Euler–Rayleigh sums for a confined well in two dimensions

(a) A particle in two dimensions is kept in r < 1, with ψ = 0 at r = 1. It has H = p² − λv, with ħ = 1 and v = (1 − r)²/r. Enclose the coupling λ₁ above which it has a negative level. Also bound the next such coupling λ₂ with the same symmetry.
(b) Enclose the coupling λ₁ above which it has a negative level with angular momentum ℓ = 1. The rest is as in (a).
(c) Enclose the coupling λ₁ above which it has a negative level with angular momentum ℓ = 2. The rest is as in (a).

Bounds are rounded outwards (lower ones down, upper ones up). Gaps and percentages come from the rounded numbers as printed.

(a) The lowest state f is radial. Here ∇²f = f″ + f′/r, with weight r. The wall sets f(1) = 0. The regular solution of −∇²f = λvf is Σ(−λ)ᵏfₖ, with f₀ = 1, and each rⁿ in vfₖ puts rⁿ⁺²/((n + 2)²) into fₖ₊₁. With cₖ = fₖ(1), Σ(−λ)ᵏcₖ is entire of order ½ and equals Π(1 − λ/λⱼ). Newton's identities give sₖ = Σλⱼ⁻ᵏ, and sₖ^(−1/k) < λ₁ < sₖ₋₁/sₖ.

Order 1:
  f₁ = r − r²/2 + r³/9
  c₁ = 1 − 1/2 + 1/9 = 11/18
  s₁ = c₁ = 11/18
so λ₁ ≥ 1.636.

Order 2:
  f₂ = r²/4 − 5r³/18 + 19r⁴/144 − 13r⁵/450 + r⁶/324
  c₂ = 1/4 − 5/18 + 19/144 − 13/450 + 1/324 = 2539/32400
  s₂ = c₁s₁ − 2c₂ = 121/324 − 2539/16200 = 3511/16200
so λ₁ ≥ 2.148 and λ₁ ≤ 2.82.

Order 3:
  f₃ = r³/36 − 7r⁴/144 + 3r⁵/80 − 1027r⁶/64800 + 6247r⁷/1587600 − 71r⁸/129600 + r⁹/26244
  c₃ = 1/36 − 7/144 + 3/80 − 1027/64800 + 6247/1587600 − 71/129600 + 1/26244 = 2182543/514382400
  s₃ = c₁s₂ − c₂s₁ + 3c₃ = 38621/291600 − 27929/583200 + 2182543/171460800 = 3336113/34292160
so λ₁ ≥ 2.1742 and λ₁ ≤ 2.2278.

So 2.1742 ≤ λ₁ ≤ 2.2278, a gap of 2.5% of λ₁ itself. Numerically (uncertified) λ₁ ≈ 2.17684. On the same scale the lower bounds 1.6360, 2.1480 and 2.1742 miss it by 25%, 1.3% and 0.12%, and the upper bounds 2.8200 and 2.2278 by 30% and 2.3%.

Removing the first term from s₂, which works best, gives λ₂ ≥ (3511/16200 − 1/2.2278²)^(−1/2) ≥ 8.1, against about 14.6 (uncertified).

(b) Writing ψ = re^(iθ)f(r) makes f a radial function in 4 dimensions, with ∇²f = f″ + 3f′/r and weight r³. The regular solution of −∇²f = λvf is Σ(−λ)ᵏfₖ, with f₀ = 1, and each rⁿ in vfₖ puts rⁿ⁺²/((n + 2)(n + 4)) into fₖ₊₁.

Order 1:
  f₁ = r/3 − r²/4 + r³/15
  c₁ = 1/3 − 1/4 + 1/15 = 3/20
  s₁ = c₁ = 3/20
so λ₁ ≥ 6.66.

Order 2:
  f₂ = r²/24 − 11r³/180 + 3r⁴/80 − 23r⁵/2100 + r⁶/720
  c₂ = 1/24 − 11/180 + 3/80 − 23/2100 + 1/720 = 107/12600
  s₂ = c₁s₁ − 2c₂ = 9/400 − 107/6300 = 139/25200
so λ₁ ≥ 13.4 and λ₁ ≤ 27.2.

Order 3:
  f₃ = r³/360 − 13r⁴/2160 + 29r⁵/5040 − 1853r⁶/604800 + 383r⁷/396900 − 173r⁸/1008000 + r⁹/71280
  c₃ = 1/360 − 13/2160 + 29/5040 − 1853/604800 + 383/396900 − 173/1008000 + 1/71280 = 3737/14553000
  s₃ = c₁s₂ − c₂s₁ + 3c₃ = 139/168000 − 107/84000 + 3737/4851000 = 12571/38808000
so λ₁ ≥ 14.56 and λ₁ ≤ 17.03.

So 14.56 ≤ λ₁ ≤ 17.03, a gap of 17% of λ₁ itself. Numerically (uncertified) λ₁ ≈ 14.885. On the same scale the lower bounds 6.66, 13.40 and 14.56 miss it by 55%, 10% and 2.2%, and the upper bounds 27.20 and 17.03 by 83% and 14%.

Removing the first term from s₂, which works best, gives λ₂ ≥ (139/25200 − 1/17.03²)^(−1/2) ≥ 21.9, against about 38.7 (uncertified).

(c) Writing ψ = r²e^(2iθ)f(r) makes f a radial function in 6 dimensions, with ∇²f = f″ + 5f′/r and weight r⁵. The regular solution of −∇²f = λvf is Σ(−λ)ᵏfₖ, with f₀ = 1, and each rⁿ in vfₖ puts rⁿ⁺²/((n + 2)(n + 6)) into fₖ₊₁.

Order 1:
  f₁ = r/5 − r²/6 + r³/21
  c₁ = 1/5 − 1/6 + 1/21 = 17/210
  s₁ = c₁ = 17/210
so λ₁ ≥ 12.3.

Order 2:
  f₂ = r²/60 − 17r³/630 + 61r⁴/3360 − 11r⁵/1890 + r⁶/1260
  c₂ = 1/60 − 17/630 + 61/3360 − 11/1890 + 1/1260 = 17/6048
  s₂ = c₁s₁ − 2c₂ = 289/44100 − 17/3024 = 493/529200
so λ₁ ≥ 32.7 and λ₁ ≤ 86.9.

Order 3:
  f₃ = r³/1260 − 19r⁴/10080 + 179r⁵/90720 − 209r⁶/181440 + 185r⁷/465696 − r⁸/12960 + r⁹/147420
  c₃ = 1/1260 − 19/10080 + 179/90720 − 209/181440 + 185/465696 − 1/12960 + 1/147420 = 10319/181621440
  s₃ = c₁s₂ − c₂s₁ + 3c₃ = 8381/111132000 − 289/1270080 + 10319/60540480 = 24259/1324323000
so λ₁ ≥ 37.9 and λ₁ ≤ 50.9.

So 37.9 ≤ λ₁ ≤ 50.9, a gap of 32% of λ₁ itself. Numerically (uncertified) λ₁ ≈ 40.42. On the same scale the lower bounds 12.3, 32.7 and 37.9 miss it by 70%, 19% and 6.2%, and the upper bounds 86.9 and 50.9 by 115% and 26%.

Removing the first term from s₃, which works best, gives λ₂ ≥ (24259/1324323000 − 1/50.9³)^(−1/3) ≥ 45.3, against about 75.5 (uncertified).